Dicke model of 50 + 4 qubits with a diamagnetic term

Qubits with Pauli matrices X, Y, Z form groups of N = 50 and 4, and Σₛ sums over group s. They couple to an untruncated mode through q = a + a† and yₛ = ΣₛXᵢ/√Nₛ. In units of a's quantum,
H = a†a + 0.125Σ₁Zᵢ + Σ₂Zᵢ + 0.1q² + 0.5qy₁ + 0.4qy₂.
Enclose the ground energy E over all spin sectors, and ⟨q²⟩.

Bounds are rounded outwards (lower ones down, upper ones up), and product states' energies are rounded up. Gaps come from the printed numbers.

With |A|² = A†A, a†a = |a − a†|²/4 + q²/4 − 1/2, so the commuting coordinates x = (q, y₁, y₂) have the potential xᵀKx/4, with K = [1.4, 1, 0.8; 1, 0, 0; 0.8, 0, 0]. The qubits' splittings are Δ = 0.25, 2. If each group were an oscillator (Holstein–Primakoff), the squared frequencies would be the eigenvalues of diag(1, 0.25, 2)(K + diag(0, 0.25, 2)), so z³ − 5.4625z² + 4.4075z + 0.73 = 0 and z ≈ −0.141, 1.17, 4.43. A negative root means that ⟨X⟩ = 0 is unstable at large N, so there is no estimate. A product state with ⟨X⟩ = 0.955, 0.751, and each mode in its best Gaussian state, gives E ≤ −15.7022. Ritz's method on 2480 permutation-symmetric states about it gives E ≤ −15.7269, a gain of C ≈ 0.0247.

From below, subtract |A|²/4 for one operator A on each mode and each qubit, as if the ground state were a Gaussian in x.
For a: A = (a − a†) + 1.1542q + 0.8982y₁ + 0.3255y₂. Its commutator leaves (1.1542 − 1)/2 = 0.0771.
For a qubit of group 1: A = −icY + 0.9169(X − y₁/√50) + (0.077q + 0.0707y₁ − 0.019y₂)/√50. Its own X has the weight 0.9169 + (0.0707 − 0.9169)/50 = 0.899976, so c = 0.25/0.899976 ≈ 0.277785 makes the commutator supply 0.125Z. In the sum over the group, Σ(X − y/√N)² = N − y² and its cross terms cancel, so the group costs 50(c² + 0.9169²)/4 ≤ 11.4734.
For a qubit of group 2: A = −icY + 1.744(X − y₂/√4) + (0.2485q − 0.1699y₁ + 1.7131y₂)/√4. Its own X has the weight 1.744 + (1.7131 − 1.744)/4 = 1.736275, so c = 2/1.736275 ≈ 1.15189, and the cost is 4(c² + 1.744²)/4 ≤ 4.3684.
Let W's rows be the linear forms in x that end each A. What is left of K is
K + diag(0, 0.9169², 1.744²) − WᵀW = [0.00014111, 0.00007381, 0.00006555; 0.00007381, 0.00007787, 0.00003489; 0.00006555, 0.00003489, 0.00051314].
That is positive semidefinite, with the nonzero pivots 1.4e-4, 3.9e-5, 4.8e-4, so E ≥ 0.0771 − 11.4734 − 4.3684 = −15.7647.

With more digits, and with parts of W left out:
restriction | lower bound | gap/C | time
no x in the mode's A (adiabatic) | −16.294 | 23 | 9 ms
W diagonal | −17.068 | 54 | 9 ms
no q in the qubits' A | −15.794 | 2.7 | 10 ms
no y in the mode's A | −16.287 | 23 | 9 ms
no restriction | −15.7638 | 1.5 | 10 ms

Re-optimized squares give H + 0.01q² ≥ −15.4444 and H − 0.01q² ≥ −16.1048. Subtracting E ≤ −15.7269 and dividing shows 28.25 ≤ ⟨q²⟩ ≤ 37.79 in the ground state, where a's vacuum has 1.

With one thing changed, and C taken afresh in each row:
change | product state's ⟨X⟩ | its energy | oscillator estimate | E | gap/C
mode–qubit couplings × 0.25 | 0, 0 | −10.1583920 | −10.1709256 | [−10.1709131, −10.1709107] | 1.9e-4
× 0.5 | 0, 0 | −10.15839 | −10.22335 | [−10.22249, −10.22226] | 0.0036
× 0.75 | 0.834, 0.471 | −11.328 | unstable | [−11.416, −11.373] | 0.96
× 1.5 | 0.992, 0.939 | −31.2176 | unstable | [−31.2544, −31.2254] | 3.7
× 2 | 0.997, 0.98 | −54.2362 | unstable | [−54.2615, −54.2406] | 4.8
each N × 4 | 0.955, 0.751 | −63.083 | unstable | [−63.145, −63.108] | 1.5
each N × 20 | 0.955, 0.751 | −315.785 | unstable | [−315.847, −315.809] | 1.6